Cutting a C₂₂H₁₆ hydrocarbon with four hexagons into fragments: lower bounds in the Hubbard model

The molecule is C₂₂H₁₆, with the SMILES C=CC=Cc1cc2ccccc2c2c1ccc1ccccc12. Its 22 carbons, numbered in that order, have one π orbital each, and the 25 bonds are 1–2–…–22, 5–14, 7–12, 13–22 and 17–22. The Hamiltonian is H = −t Σ hᵢⱼ + U Σ nᵢ↑nᵢ↓, where hᵢⱼ = Σσ (c†ᵢσ cⱼσ + h.c.) hops along a bond. Here t = 1 and U = 2, so energies are in units of t.

We bound E₀, the lowest energy of this finite lattice model with 22 π electrons, using interacting pieces of at most six atoms.

Bounds are rounded outwards (lower ones down, upper ones up), unless marked “about”. Gaps and percentages come from the printed numbers.

From above, the best determinant found, which breaks spin symmetry with |n↑ − n↓| up to 0.47, gives −19.167 and a matrix-product state of bond dimension 300 gives E₀ ≤ −20.632, with a hopping energy of −28.6. For a lower bound, put xᵢ = nᵢ − 1 and qᵢ = xᵢ²/2. Since Σxᵢ = 0, the on-site terms equal 2Σqᵢ. If H is cut into pieces, E₀ is at least the sum of their lowest eigenvalues, each taken over all electron numbers N and spins S (Anderson's bound).

Start with the bonds. Each term is shared equally among those of the 25 pieces that contain it. Like pieces share a row.

piece | how many | N, S | energy ≥
−h₁₂ + 2q₁ + q₂ | 1 | 2, 0 | −1.3861
−h₂₃ + q₂ + q₃ | 9 | 2, 0 | −1.5616
−h₄₅ + q₄ + (2/3)q₅ | 9 | 2, 0 | −1.6263
−h₅,₁₄ + (2/3)(q₅ + q₁₄) | 6 | 2, 0 | −1.6943

So E₀ ≥ −1.3861 − 9×1.5616 − 9×1.6263 − 6×1.6943 = −40.2430. The pieces' ground states disagree: ⟨q₂⟩ is 0.162 in {1, 2} but 0.189 in {2, 3} (the trial state has 0.168). Moving a little of a term to the piece where it contributes the higher energy raises the sum.

The next table tunes the shares, then adds a free-electron piece that spans the whole graph (its minimum is −Σ|one-electron levels|), and then lets overlapping pieces trade terms Sᵢ·Sⱼ, xᵢxⱼ and longer hops that cancel in the sum. A piece that lies inside a larger one is dropped. A linking piece is a bond that those rings miss, with its neighbours if that makes at most six.

pieces | how many | atoms in each | equal | tuned | free piece | trades | gap/hopping energy | seconds
bonds | 25 | 2 | −40.25 | −40.20 | −27.36 | −27.36 | 24% | 3.5
stars (an atom and its neighbours) | 21 | 3–4 | −25.22 | −23.34 | −23.20 | −23.17 | 8.9% | 6.7
connected triples | 35 | 3 | −27.59 | −26.13 | −24.08 | −23.99 | 12% | 14
hexagons with linking pieces | 7 | 4–6 | −25.11 | −24.26 | −22.84 | −22.50 | 6.5% | 20
connected sets of four | 58 | 4 | −28.00 | −23.12 | −22.97 | −22.12 | 5.2% | 98
bonds with all their neighbours | 24 | 4–6 | −25.40 | −22.94 | −22.79 | −21.55 | 3.2% | 110

For the bonds with all their neighbours, the three steps remove 52%, 3% and 26% of the equal shares' gap. The connected sets of four end above the hexagons with linking pieces, although the latter have up to six atoms. Without the free piece, the tuned bonds do worse than simply dropping U, which gives about −30.15.

Here is a whole certificate on the hexagons with linking pieces, with the shares from the column “free piece” rounded. A piece's slack is its mean in the trial state less its bound.

piece | copies | N, S | energy ≥ | slack
−h₁₂ − 0.8h₂₃ − 0.2h₃₄ + 2q₁ + 1.9q₂ + 1.5q₃ − 0.4q₄ | 1 | 3, 1/2 or 5, 1/2 | −1.889 | 0.069
−0.1h₂₃ − 0.2h₃₄ + 0.1q₂ + 0.5(q₃ + q₄) | 1 | 3, 1/2 | −0.256 | 0.056
−0.4h₃₄ − 0.7h₄₅ − 0.5(h₅₆ + h₅,₁₄) + 1.9q₄ + 2.1q₅ + 0.4(q₆ + q₁₄) | 1 | 5, 1/2 | −1.663 | 0.253
−0.2(h₅₆ + h₇,₁₂ + h₁₂,₁₃) − 0.4h₆₇ − 0.1q₅ + 1.6q₆ + 1.1q₇ + 0.7q₁₂ + 0.6q₁₃ | 1 | 4, 0 or 6, 0 | −0.711 | 0.390
−0.5(h₇₈ + h₁₁,₁₂) − 0.1h₇,₁₂ − 0.9(h₈₉ + h₁₀,₁₁) − h₉,₁₀ + 0.9q₇ + 2(q₈ + q₉ + q₁₀ + q₁₁) + 1.3q₁₂ | 1 | 6, 0 | −3.168 | 0.266
−0.3h₁₃,₁₄ − 0.2h₁₃,₂₂ − 0.6h₁₄,₁₅ − 0.8h₁₅,₁₆ − 0.5h₁₆,₁₇ − 0.1h₁₇,₂₂ + 1.4q₁₃ + 1.6q₁₄ + 2(q₁₅ + q₁₆) + 0.9q₁₇ + 0.2q₂₂ | 1 | 6, 0 | −1.812 | 0.449
−0.5h₁₇,₁₈ − 0.2h₁₇,₂₂ − (h₁₈,₁₉ + h₁₉,₂₀) − 0.9h₂₀,₂₁ − 0.6h₂₁,₂₂ + 1.1q₁₇ + 2(q₁₈ + q₁₉ + q₂₀ + q₂₁) + 1.8q₂₂ | 1 | 6, 0 | −3.420 | 0.298
−0.1(h₂₃ + h₈₉ + h₁₀,₁₁ + h₂₀,₂₁) − 0.2(h₃₄ + h₁₅,₁₆) − 0.3(h₄₅ + h₅₆) − 0.5(h₅,₁₄ + h₇₈ + h₁₁,₁₂ + h₁₆,₁₇ + h₁₇,₁₈) − 0.6h₆₇ − 0.7(h₇,₁₂ + h₁₃,₁₄ + h₁₇,₂₂) − 0.8(h₁₂,₁₃ + h₁₃,₂₂) − 0.4(h₁₄,₁₅ + h₂₁,₂₂) | 1 | free | −10.073 | 0.578

So E₀ ≥ −1.889 − 0.256 − 1.663 − 0.711 − 3.168 − 1.812 − 3.420 − 10.073 = −22.992. The slacks add up to 2.359, which is this certificate's gap up to rounding, and 25% of that lies in the free piece. The best entry in the table of all the cuts gives −21.55 ≤ E₀ ≤ −20.632.